Is there a gap in a qubit chain with the moves 0101 ↔ 1001 and 0111 ↔ 1011?

Each site of an infinite chain has the states |0⟩, |1⟩, and H = Σhᵢ, where hᵢ acts on 4 consecutive sites as 3P₁ + 3P₂ + P₃, with orthogonal projectors on
P₁: 2|0101⟩ + |1001⟩
P₂: |0111⟩ − 3|1011⟩
P₃: the span of |0100⟩, |0110⟩
Bound Δ, the infimum of the positive spectrum over all finite defects and domain walls between zero-energy states.

All bounds are rounded outwards (lower ones down, upper ones up).

The moves conserve the count N(1). Up to period 3, the repeating patterns on which no term acts are 0 and 1.

Upper bounds. H maps a finite defect in such patterns only to other shapes and positions of it, and any positive level among these is at least Δ (z is the Bloch phase per step, tried at ±1). A search of hundreds of defects for low levels gave these examples:
- …111 0 111… only hops, in steps of 1. On it 10H = 30 − 9z − 9z⁻¹. At z = 1 this is 6/5.
- …000 111 000…, …000 1011 000… and …000 10011 000… form a closed class, which stays in place. On it 10H = [[3,−9,0], [−9,61,12], [0,12,26]]. Here the lowest level is at most 0.1490, a root of 50x³ − 450x² + 811x − 111.
- …000 1111 000… belongs to a closed class of 12 shapes, which stays in place. Here the lowest level is at most 0.1098.
- …111 00 111… reaches more than 1000 shapes. Keeping 3, 10, 40, 200, 1000 of them, always adding the narrowest neighbour (widths up to 4, 11, 41, 201, 1001), and minimizing ⟨H²⟩/⟨H⟩, which ignores zero modes, gives Δ ≤ 0.0556, 0.0556, 0.0556, 0.0556, 0.0556, the last at z = −1.

On 5 sites, h₁+h₂ splits the strings on which it acts into connected classes:
00100 (and 5 more with this spectrum): 1
00101 01001: [[12,6], [6,8]]/5, characteristic polynomial 5x² − 20x + 12, eigenvalues (10 − 2√10)/5, (10 + 2√10)/5
00111 01011 10011: [[3,−9,0], [−9,51,12], [0,12,6]]/10, characteristic polynomial x(25x² − 150x + 63), eigenvalues 0, (15 − 9√2)/5, (15 + 9√2)/5
01010 10010 (and 1 more with this spectrum): [[12,6], [6,3]]/5, eigenvalues 0, 3
01110 10110: [[3,−9], [−9,37]]/10, characteristic polynomial 10x² − 40x + 3, eigenvalues (20 − √370)/10, (20 + √370)/10
01111 10111 11011: [[3,−9,0], [−9,30,−9], [0,−9,27]]/10, eigenvalues 0, 21/10, 39/10

On 7 sites, h₁+h₂+h₃+h₄ has these lowest classes:
0000111 0001011 0010011: [[3,−9,0], [−9,51,12], [0,12,16]]/10, characteristic polynomial 25x³ − 175x² + 198x − 18, eigenvalues 0.0995, 1.29, 5.61
the 9 strings connected to 0001111: eigenvalues 0.105, 0.117, 1.19, 1.34, …
0011110 0101110 0110110 1001110 1010110 1100110: [[3,−9,0,0,0,0], [−9,54,−9,12,0,0], [0,−9,47,0,0,0], [0,12,0,9,−9,0], [0,0,0,−9,61,12], [0,0,0,0,12,16]]/10, eigenvalues 0.0413, 0.532, 1.35, 4.24, …
the 10 strings connected to 0011111: eigenvalues 0.00947, 0.149, 0.444, 0.746, …
0111000 1011000 (and 1 more with this spectrum): [[3,−9], [−9,37]]/10, characteristic polynomial 10x² − 40x + 3, eigenvalues (20 − √370)/10, (20 + √370)/10
0111100 1011100 1101100 (and 1 more with this spectrum): [[3,−9,0], [−9,30,−9], [0,−9,37]]/10, characteristic polynomial 100x³ − 700x² + 1149x − 9, eigenvalues 0.00787, 2.61, 4.38
0111110 1011110 1101110 1110110: [[3,−9,0,0], [−9,30,−9,0], [0,−9,30,−9], [0,0,−9,37]]/10, characteristic polynomial 1000x⁴ − 10000x³ + 31680x² − 31320x + 27, eigenvalues 0.000863, 1.99, 3.46, 4.55

Lower bounds. Let εₘ be the least nonzero level of m consecutive terms with open ends. Terms more than 3 apart commute, so their products are ≥ 0, and ‖h‖ ≤ 3. Squaring the block and adding its translates, as Knabe did, then gives Δ ≥ (mεₘ − 3² × 3)/(m − 3), which no length below makes positive. A semidefinite program also looks for a γ for which H² − γH splits into positive m-term pieces and positive distant products, so Δ ≥ γ.
m | largest matrix | εₘ ≥ | in the class of | unknowns in the program | γ | seconds
4 | 10 | 0.000862 | 0111110 | 83 | fails (≈ −0.94) | 0.07
5 | 19 | 0.00009 | 01111110 | 274 | fails (≈ −0.066) | 0.1
6 | 34 | 0.00001 | 011111110 | 895 | none | 0.4
7 | 65 | 0.000001 | 0111111110 | 2989 | none | 5
8 | 120 | 0.0000001 | 01111111110 | – | not run | 0.1
9 | 228 | 0.00000001 | 011111111110 | – | not run | 0.3

So Δ ≤ 0.0556, and none of these lower bounds is positive.